Do 6gσ and 6hσ cross in FB¹³⁺?

An electron in ℝ³ has H = −½Δ − 9/r_A − 5/r_B in atomic units, with A and B fixed R apart. In ξ = (r_A+r_B)/R and η = (r_B−r_A)/R, the level 6gσ has axial angular momentum m = 0, one node in ξ and 4 nodes in η, and 6hσ has m = 0, no node in ξ and 5 nodes in η (the names are those of the united atom). Are their energies E(R) ever equal?

Bounds are rounded outwards (lower ones down, upper ones up). The column "apart by at least" and the percentage come from the printed bounds.

6gσ starts from charge 14's 6g as −49/18 − 0.1178R². 2sσ, 3pσ, 4dσ, 5fσ and 6gσ never cross, so at large R they end at −81/8 (n = 2 on A), −9/2 (n = 3 on A), −25/8 (n = 2 on B), −81/32 (n = 4 on A) and −81/50 (n = 5 on A), 6gσ with parabolic numbers n₁ = 1, n₂ = 3. There it is about −81/50 − 5/R − 25/(3R²).
6hσ starts from charge 14's 6h as −49/18 − 0.06346R². The levels 1sσ, 2pσ, … differ only in η nodes and never cross. At large R the first 5 go to A's n = 1 to 3 and B's n = 1 to 2, so 6hσ ends at −81/32 on A, with n = 4 and parabolic numbers n₁ = 0, n₂ = 3. There it is about −81/32 − 5/R − 10/R².
These series put 6gσ lower at small R and 6hσ lower at large R.

With E = −2p²/R², 2r_Ar_B(H−E) is the sum of X = −∂(ξ²−1)∂ + p²(ξ²−1) − 14Rξ on ξ > 1 and Y = −∂(1−η²)∂ + p²(1−η²) − 4Rη on |η| < 1. 6gσ pairs X's second eigenvalue α with Y's fifth β, and 6hσ the lowest with the sixth. As α + β grows with p and vanishes at the level, a level is above a trial energy exactly when its α + β > 0 there. On Laguerre and Legendre series, X and Y are diagonal plus a sum of squares. Dropping the squares beyond a cut gives exact floors under α and β, and zeroing the coefficients beyond it gives ceilings.
At R = 2 and p = 2.6, 6gσ has α ≤ −24.4 and β ≤ 23.8, so α + β ≤ −0.6; 6hσ has α ≥ −31.5 and β ≥ 33.6, so α + β ≥ 2.1. So 6gσ < −2(2.6/2)² < 6hσ.
At R = 3.5 and p = 4.9, 6gσ has α ≥ −31 and β ≥ 33, so α + β ≥ 2; 6hσ has α ≤ −44.3 and β ≤ 43.2, so α + β ≤ −1.1. So 6hσ < −2(4.9/3.5)² < 6gσ.
Hence they cross between 2 and 3.5. At 3.5, cuts at N Laguerre and L Legendre terms give:
N | L | 6hσ | 6gσ | apart by at least | time
3 | 7 | [−5.03, −3.78] | [−3.79, −3.52] | overlap | 30 ms
3 | 9 | [−4.28, −4.10] | [−3.65, −3.56] | 0.45 | 30 ms
4 | 11 | [−4.124, −4.120] | [−3.585, −3.583] | 0.535 | 20 ms

Bisecting [2, 3.5], with cuts that enclose each level to 1/30 of their difference before rounding:
R | 6gσ | 6hσ | lower | N, L (each the larger of the two levels')
3 | [−3.65, −3.64] | [−3.82, −3.81] | 6hσ | 4, 11
2.5 | [−3.64, −3.63] | [−3.40, −3.39] | 6gσ | 4, 10
2.8 | [−3.6519, −3.6518] | [−3.6505, −3.6503] | 6gσ | 5, 12
2.9 | [−3.652, −3.649] | [−3.736, −3.735] | 6hσ | 4, 11
2.85 | [−3.652, −3.651] | [−3.694, −3.693] | 6hσ | 5, 11
2.82 | [−3.653, −3.651] | [−3.669, −3.667] | 6hσ | 5, 11
2.81 | [−3.6519, −3.6517] | [−3.6592, −3.6590] | 6hσ | 5, 12
2.805 | [−3.6519, −3.6518] | [−3.6548, −3.6547] | 6hσ | 5, 12
A crossing lies in [2.8, 2.805], a range of 0.18%. The product RE falls as R grows, by the virial theorem, so the energy there is between 2.805×(−3.6519)/2.8 ≥ −3.659 and 2.8×(−3.6518)/2.805 ≤ −3.645, using long cuts for 6gσ's floor at 2.805 and its ceiling at 2.8.

There, uncertified, 6gσ has kinetic energy 3.64, ⟨ξ⟩ = 1.51 and ⟨η⟩ = −0.12 in its eigenfunctions of X and Y, and 6hσ has 6.08, 1.31 and −0.08, so the slopes differ by 2.44/2.80 ≈ 0.87. Both have m = 0, yet the non-crossing rule fails, because α is a further conserved quantity: about −28.1 for 6gσ and −37.8 for 6hσ.

Since RE falls, on a stretch [x, y] the difference 6gσ − 6hσ is at least (y × 6gσ's floor at y − x × 6hσ's ceiling at x)/y:
on [5.7, 8], (5.7×3.93 − 8×2.53)/8 ≥ 0.270;
on [4.7, 5.7], (4.7×4.2 − 5.7×3.01)/5.7 ≥ 0.453;
on [4.09, 4.7], (4.09×4.25 − 4.7×3.3)/4.7 ≥ 0.398;
on [3.51, 4.09], (3.51×4.12 − 4.09×3.46)/4.09 ≥ 0.0757;
on [3.5, 3.51], (3.5×4.12 − 3.51×3.59)/3.51 ≥ 0.518.
That excludes a crossing from 3.5 to 8.